Weighted Anderson clusters for a spin-½ Heisenberg strip with three sites, one square and one pendant spin per cell

Each cell n ∈ ℤ has spins aₙ, bₙ and cₙ of length ½ (ħ = 1), and

H = Σₙ [aₙ·bₙ + aₙ·bₙ₊₁ + bₙ·aₙ₊₁ + bₙ·cₙ].

Bound the ground-state energy per cell, e, by sharing each coupling among its copies in a finite cluster, equally and then optimally.

Gaps and percentage ranges come from the printed, rounded bounds, and the ranges are rounded outwards (lower ends down, upper ends up).

If the translates of K add up to H, then e is at least K's lowest level. All bounds are verified and rounded outwards. On the consecutive sites a₁, b₁, c₁, a₂, b₂ (written a₁…b₂), equal shares give

K = (1/2) (a₁·b₁ + a₂·b₂) + a₁·b₂ + b₁·a₂ + b₁·c₁.

The sectors of K begin at −1.8585 for total spin ½ (5 multiplets), −0.809 for 3/2 (4) and 1 for 5/2 (1). The lowest is a root of 8λ³ + 20λ² + 9λ − 1. So e ≥ −1.859.

On a₁…a₃, equal shares give

K = (1/2) (a₁·b₁ + a₂·b₂ + b₁·a₂ + b₂·a₃ + b₁·c₁ + b₂·c₂) + a₁·b₂.

The sectors of K begin at −1.422 for total spin ½ (14 multiplets), −1.5703 for 3/2 (14), −0.696 for 5/2 (6) and 1 for 7/2 (1). So e ≥ −1.571.

The lowest multiplet has ⟨a₁·b₁⟩ = −0.311 and ⟨a₂·b₂⟩ = −0.302; ⟨b₁·a₂⟩ = −0.44 and ⟨b₂·a₃⟩ = −0.30; ⟨b₁·c₁⟩ = −0.46 and ⟨b₂·c₂⟩ = −0.30. To first order, moving part of a positive coupling to a copy with a higher mean raises the level. Optimizing and rounding gives

K = a₂·b₂ + a₁·b₂ + b₂·a₃ + b₂·c₂.

The sectors of K begin at −1.5 for total spin ½, −1.5 for 3/2, −1.5 for 5/2 and 1 for 7/2. So e ≥ −1.5. These shares leave b₁ and c₁ out altogether. This cluster's −1.498 in the table below uses the shares before rounding.

Matrix-product states of bond dimension χ give e ≤ −1.329 (χ = 2), −1.418 (χ = 4), −1.424 (χ = 8) and −1.425 (χ = 16 to 48). For 12 of the 25 clusters tried, picked by their results, the table has the lower bound with equal shares, that level's total spin, and the bound with optimized shares. A gap is the distance to −1.425 as a fraction of |e| ≈ 1.425.

cluster | spins | states | equal shares | total spin | gap | optimized | gap | time
a₁…b₂ | 5 | 32 | −1.859 | ½ | 30% | −1.850 | 30% | 0.02 s
a₁…c₂ | 6 | 64 | −1.746 | 1 | 23% | −1.746 | 23% | 0.01 s
a₁…a₃ | 7 | 128 | −1.571 | 3/2 | 10% | −1.498 | 5.1% | 0.03 s
a₁…b₃ | 8 | 256 | −1.600 | 1 | 12% | −1.497 | 5.1% | 0.08 s
a₁…c₃ | 9 | 512 | −1.543 | 3/2 | 8.3% | −1.492 | 4.7% | 0.08 s
a₁…a₄ | 10 | 1024 | −1.500 | 2 | 5.3% | −1.470 | 3.2% | 0.2 s
b₁…b₄ | 10 | 1024 | −1.630 | 1 | 14% | −1.493 | 4.8% | 0.2 s
c₁…c₄ | 10 | 1024 | −1.543 | degenerate | 8.3% | −1.492 | 4.7% | 0.3 s
a₁…b₄ | 11 | 2048 | −1.542 | 3/2 | 8.2% | −1.468 | 3.0% | 0.4 s
a₁…c₄ | 12 | 4096 | −1.504 | 2 | 5.5% | −1.463 | 2.7% | 0.9 s
a₁…a₅ | 13 | 8192 | −1.478 | 5/2 | 3.7% | −1.452 | 1.9% | 5 s
a₁…b₅ | 14 | 16384 | −1.513 | 2 | 6.2% | −1.451 | 1.8% | 6 s

So −1.451 ≤ e ≤ −1.425. The lower bound comes from the row a₁…b₅, whose shares are listed below. Optimized, a₁…a₄ already beats the −1.478 of 13 spins with equal shares. The cluster b₁…b₄, which cuts a₁·b₁, a₀·b₁, a₁·b₂ on the left and a₄·b₅, b₄·a₅, b₄·c₄ on the right, leaves an optimized gap of 0.068, which is 1.5 times the 0.045 of a₁…a₄, which cuts a₀·b₁, b₀·a₁ on the left and a₄·b₄, a₃·b₄, a₄·b₅ on the right. On a₁…b₄ optimizing gains 0.074. With the rest kept equal, reweighting aₙ·bₙ alone recovers 21% of the unrounded gain; aₙ·bₙ₊₁ alone, 14%; bₙ·aₙ₊₁ alone, 5%; bₙ·cₙ alone, 3% (separate gains need not add up).

On a₁…b₅, the rounded shares below, listed from left to right, prove e ≥ −1.451. At the optimum, some state of the lowest level gives all copies of a term one mean. The means are uncertified.

term | copies' means at equal shares | new shares | common mean at the optimum | trial state
aₙ·bₙ | −0.34, −0.30, −0.31, −0.29, −0.47 | 0.03, 0.31, 0.39, 0.26, 0.01 | −0.347 | −0.348
aₙ·bₙ₊₁ | −0.38, −0.33, −0.32, −0.48 | 0.26, 0.35, 0.36, 0.03 | −0.346 | −0.323
bₙ·aₙ₊₁ | −0.36, −0.33, −0.29, −0.37 | 0.08, 0.38, 0.32, 0.22 | −0.340 | −0.323
bₙ·cₙ | −0.51, −0.42, −0.46, −0.43 | 0.03, 0.33, 0.35, 0.29 | −0.418 | −0.431

The classical energy is −1, so fluctuations deepen it by 42.5 to 45.1%. Linear spin-wave theory gives −1.4001, above [−1.451, −1.425].

With coupling J on bₙ·cₙ, the cluster a₁…a₃ has these rounded best shares. The upper bounds use χ ≤ 16.

J | equal-share bound | shares of aₙ·bₙ | bₙ·aₙ₊₁ | bₙ·cₙ | e ≥ | e ≤
0.25 | −1.373 | 0, 1 | 0, 1 | 0, 0.25 | −1.289 | −1.181
0.5 | −1.418 | 0, 1 | 0, 1 | 0, 0.5 | −1.344 | −1.241
1.5 | −1.788 | 0, 1 | 0, 1 | 0, 1.5 | −1.715 | −1.664
2 | −2.047 | 0, 1 | 0, 1 | 0, 2 | −1.975 | −1.942